Pairing of 11 active neutrons in orbits of a spherical Nilsson potential: quasi-spin bounds

Above a frozen core, the model keeps seven levels (0h9/2, 2p3/2, 0i13/2, 1f5/2, 2p1/2, 1g9/2, 0i11/2) at ε = 0, 1.3, 1.4, 2.1, 2.8, 6.1, 7.6 MeV, with room for 5, 2, 7, 3, 1, 5, 6 time-reversed pairs. Of the 11 neutrons, one in 0i13/2 stays unpaired (seniority 1), and its fixed energy 1.4 is left out. With p_j pairs in level j, and S₊ = Σ S_j₊ creating a pair in any state,
H = 2.6 p₂ + 2.8 p₃ + 4.2 p₄ + 5.6 p₅ + 12.2 p₆ + 15.2 p₇ − G S₊S₋, G = 0.25 MeV.
Bound the lowest energy E in this sector.

Bounds are rounded outwards (lower ones down, upper ones up), and the terms that go into them to the safe side. Gaps come from the printed numbers, unless stated otherwise.

Blocking leaves Ω = 5, 2, 6, 3, 1, 5, 6 places for 5 pairs. The levels are quasi-spins 5/2, 1, 3, 3/2, 1/2, 5/2, 3, with S_j₊S_j₋ = p_j(Ω_j − p_j + 1). The Fermi sea p = (5, 0, 0, 0, 0, 0, 0) gives E ≤ 0 − 0.25·(5·1) = −1.25. The total quasi-spin is ≤ 14, so its Casimir gives S₊S₋ ≤ 5·24 = 120 and E ≥ 0 − 0.25·120 = −30. The state φ that attains 120 fills each level to 5/28, and has energy (5/28)·192.4 − 30 ≤ 4.36.

Schur complement. The state φ draws 5 of 28 places without replacement, so its energy variance is (5·23/27)·[2275.28/28 − (192.4/28)²] ≤ 145. Orthogonal to φ the quasi-spin is ≤ 13, so S₊S₋ ≤ 4·23 and H ≥ 0 − 0.25·92 = −23. With φ's energy rounded down, the lower root of (4.357 − E)(−23 − E) = 145 gives E ≥ −27.55.

Two-level pieces. Write H as a sum of six pieces, each with one step of the spectrum and a share of G, so that E is at least the sum of their minima. With q pairs above level k, a piece is tridiagonal in q, for two quasi-spins that Perron–Frobenius makes maximal.
k | piece | quasi-spins | q | lowest ≥
1 | 2.6 q − 0.09 S₊S₋ | 5/2, 23/2 | 0 to 5 | −2.592
2 | 0.2 q − 0.0075 S₊S₋ | 7/2, 21/2 | 0 to 5 | −0.346
3 | 1.4 q − 0.035 S₊S₋ | 13/2, 15/2 | 0 to 5 | −2.265
4 | 1.4 q − 0.025 S₊S₋ | 8, 6 | 0 to 5 | −1.828
5 | 6.6 q − 0.09 S₊S₋ | 17/2, 11/2 | 0 to 5 | −6.724
6 | 3 q − 0.0025 S₊S₋ | 11, 3 | 0 to 5 | −0.227
Piece 1 has diagonal (−0.45, −0.19, 0.43, 1.41, 2.75, 4.45) and off-diagonal −0.09·(√115, √352, √567, √640, √475). Shifted by 2.592, its pivots are 2.14, 1.97, 1.57, 1.08, 0.549, 0.030 > 0.
Piece 2 has diagonal (−0.1125, −0.0775, −0.0125, 0.0825, 0.2075, 0.3625) and off-diagonal −0.0075·(√315, √640, √855, √864, √595). Shifted by 0.346, its pivots are 0.234, 0.193, 0.147, 0.100, 0.0696, 0.23 > 0.
Piece 3 has diagonal (−1.575, −0.525, 0.665, 1.995, 3.465, 5.075) and off-diagonal −0.035·(√675, √1120, √1287, √1152, √715). Shifted by 2.265, its pivots are 0.690, 0.542, 0.397, 0.288, 0.827, 6.3 > 0.
Summing all six, E ≥ −13.99.

Cauchy–Schwarz. With weights w = 0.276, 0.127, 0.242, 0.136, 0.036, 0.092, 0.091 of sum 1, S₊S₋ ≤ Σ S_j₊S_j₋/w_j, so H ≥ Σ f_j(p_j) with convex f_j:
f₁ = −(0.25/0.276) p(6 − p), increments −4.53, −2.72, −0.91, 0.91, 2.72
f₂ = 2.6 p − (0.25/0.127) p(3 − p), increments −1.34, 2.60
f₃ = 2.8 p − (0.25/0.242) p(7 − p), increments −3.40, −1.33, 0.73, 2.80, 4.87, 6.93
f₄ = 4.2 p − (0.25/0.136) p(4 − p), increments −1.31, 2.36, 6.04
f₅ = 5.6 p − (0.25/0.036) p(2 − p), increments −1.34
f₆ = 12.2 p − (0.25/0.092) p(6 − p), increments −1.39, 4.05, 9.48, 14.92, 20.35
f₇ = 15.2 p − (0.25/0.091) p(7 − p), increments −1.28, 4.21, 9.71, 15.20, 20.69, 26.19
The 5 smallest increments end at −1.34 (next: −1.34) and give p = (2, 0, 1, 0, 1, 1, 0), so E ≥ −7.247 + 0 − 3.399 + 0 − 1.345 − 1.387 + 0 ≥ −13.38.

Barta. No off-diagonal element of H is positive, so E is at least the least local energy Hψ/ψ of any ψ > 0. With the amplitude Π x_j^p_j on each placement of the 5 pairs, Hψ/ψ = Σ 2ε_j p_j − G[5 + (Σ p_j/x_j)(Σ (Ω_j − p_j) x_j)]. For x = 1, 0.5588, 0.5405, 0.4383, 0.3693, 0.2126, 0.1781, the five lowest of the 344 fillings p and the highest are
(0, 0, 0, 0, 0, 0, 5): 76 − 0.25·(5 + 28.0742·12.2859) ≥ −11.48
(0, 0, 5, 0, 0, 0, 0): 14 − 0.25·(5 + 9.251·10.4739) ≥ −11.48
(0, 1, 4, 0, 0, 0, 0): 13.8 − 0.25·(5 + 9.191·10.4556) ≥ −11.48
(0, 2, 3, 0, 0, 0, 0): 13.6 − 0.25·(5 + 9.13·10.4373) ≥ −11.48
(0, 0, 0, 0, 0, 5, 0): 61 − 0.25·(5 + 23.519·12.1134) ≥ −11.48
(3, 0, 0, 0, 0, 0, 2): 30.4 − 0.25·(5 + 14.23·9.8202) ≥ −5.79
So E ≥ −11.48.

The projected BCS state (S₁₊ + 0.57 S₂₊ + 0.55 S₃₊ + 0.44 S₄₊ + 0.36 S₅₊ + 0.19 S₆₊ + 0.15 S₇₊)⁵|blocked⟩/5! has a squared norm of about 152, the t⁵ coefficient of (1 + t)⁵ (1 + 0.3249 t)² (1 + 0.3025 t)⁶ (1 + 0.1936 t)³ (1 + 0.1296 t) (1 + 0.0361 t)⁵ (1 + 0.0225 t)⁶. It has ⟨p⟩ ≈ 2.47, 0.452, 1.28, 0.436, 0.101, 0.149, 0.112 and, from unrounded values, Σ 2ε_j⟨p_j⟩ ≤ 10.6807 and ⟨S₊S₋⟩ ≥ 83.743, so E ≤ 10.6807 − 0.25·83.743 ≤ −10.255. Barta's least and greatest local energies Hψ/ψ for a converged ψ > 0 (344 components, 40 ms) give −10.266 ≤ E ≤ −10.265, with ⟨p⟩ ≈ 2.47, 0.456, 1.29, 0.426, 0.0985, 0.144, 0.117. That upper bound is a gain of 9.015 MeV on the sea, of which this projected state misses 0.11%.

The column G = 0.25 gives the gap from each lower bound above to −10.265, as a share of that gain. The other two use their own gains, and retuned, unrounded bounds.
method | G = 0.0625 | G = 0.25 | G = 1 | time
Casimir | 5026% | 219% | 35% | <1 ms
Schur | 6605% | 192% | 13% | <1 ms
two-level pieces | 247% | 41% | 2.3% | 0.2 s
Cauchy–Schwarz | 1.5% | 35% | 21% | 0.1 s
Barta | 286% | 13% | 0.79% | 0.1 s